Slowest relaxation of a stirred mixture of 4 species

N particles react by
A + B ⇌ 2B, k = 1 forward, 2 back
A + B ⇌ 2C, k = 2 forward, 4 back
A + C ⇌ B + C, k = 1 forward, 2 back
A + D ⇌ B + C, k = 3 forward, 6 back
2B ⇌ 2D, k = 3 forward, 3 back
B + C ⇌ 2C, k = 3 forward, 3 back
B + D ⇌ 2C, k = 2 forward, 2 back
at rates k·nn′/N, or k·n(n − 1)/N for like reactants. Bound the master equation's least nonzero decay rate Δ, over all compositions, as N → ∞.

All bounds are rounded outwards (lower ones down, upper ones up). The percentage width comes from the printed bounds.

Write dp/dt = −Hp/N. Detailed balance holds at A:B:C:D = 2:1:1:1, so H is similar to a sum of positive terms hᵢⱼ, one for each pair of particles. Two particles: H = [[3,0,0,−4,0,0,−8,0], [0,1,0,0,−2,0,0,0], [0,0,3,0,−6,0,0,0], [−1,0,0,10,0,0,0,−6], [0,−1,−3,0,11,0,−6,0], [0,0,0,0,0,2,−4,0], [−2,0,0,0,−3,−2,18,0], [0,0,0,−6,0,0,0,6]] on AB,AC,AD,BB,BC,BD,CC,DD; and H = 0 on any other pair. So a pair term has norm at most 21.272.

Upper bounds. The fractions obey a′ = −3ab − ac − 3ad + 2b² + 8bc + 4c², b′ = −ab + ac + 3ad − 8b² − 11bc − 2bd + 9c² + 6d², c′ = 4ab + 3ad − 3bc + 4bd − 15c², d′ = −3ad + 6b² + 6bc − 2bd + 2c² − 6d². Near an equilibrium, linear observables are eigenfunctions up to an error of order 1/√N, so each nonzero eigenvalue x of the linearized dynamics is at least Δ. Among the species present, its matrix is minus the Jacobian. For absent species it is instead minus the rate matrix of one such particle in that background, which counts as lost when a reaction leaves two of them. For example, by composition A:B:C:D,
1:0:0:0 has [[0,0,0,0], [0,3,0,0], [0,0,1,0], [0,0,0,3]], x(x − 1)(x − 3)² = 0, so Δ ≤ 1.
2:1:1:1 has [[7,−6,−14,6], [−3,31,−9,−16], [−7,−9,33,−10], [3,−16,−10,20]]/5, x(25x³ − 455x² + 2320x − 2206) = 0, so Δ ≤ 1.226.

Lower bounds. H² sums products of pair terms that coincide (≥ 0), share one particle (T) or are disjoint (R ≥ 0). If T + tR ≥ κH for n particles and some fixed t, averaging over the n-subsets of N particles gives T + tR(n − 3)/(N − 3) ≥ κH(N − 2)/(n − 2). For large N the left side is at most H², so Δ ≥ κ/(n − 2).

Lower bounds on Δ as n grows. Knabe's version uses only the n-particle gap ε and the pair term's norm, and the other columns are κ/(n − 2):
n | largest matrix | gap ε of H ≥ | Knabe (ε − 21.272)/(n − 2) | t = 0 | t = 1 | t = 100 | seconds
3 | 19 | 1.395 | none | fails (≈ −6.3) | fails (≈ −6.3) | fails (≈ −6.3) | 0.02
4 | 34 | 2.236 | none | fails (≈ −2.2) | fails (≈ −1.1) | 0.344 | 0.03
5 | 55 | 3.019 | none | fails (≈ −0.90) | fails (≈ −0.44) | 0.684 | 0.03
7 | 119 | 4.644 | none | fails (≈ −0.40) | fails (≈ −0.0031) | 0.912 | 0.07
10 | 285 | 7.489 | none | fails (≈ −0.14) | 0.349 | 0.985 | 0.4

So 0.985 ≤ Δ ≤ 1, a width of 1.5% of the upper bound. A worst state (uncertified) at n = 10, t = 100 has mean composition 89:<1:10:1%, against 100:0:0:0% for the best equilibrium above.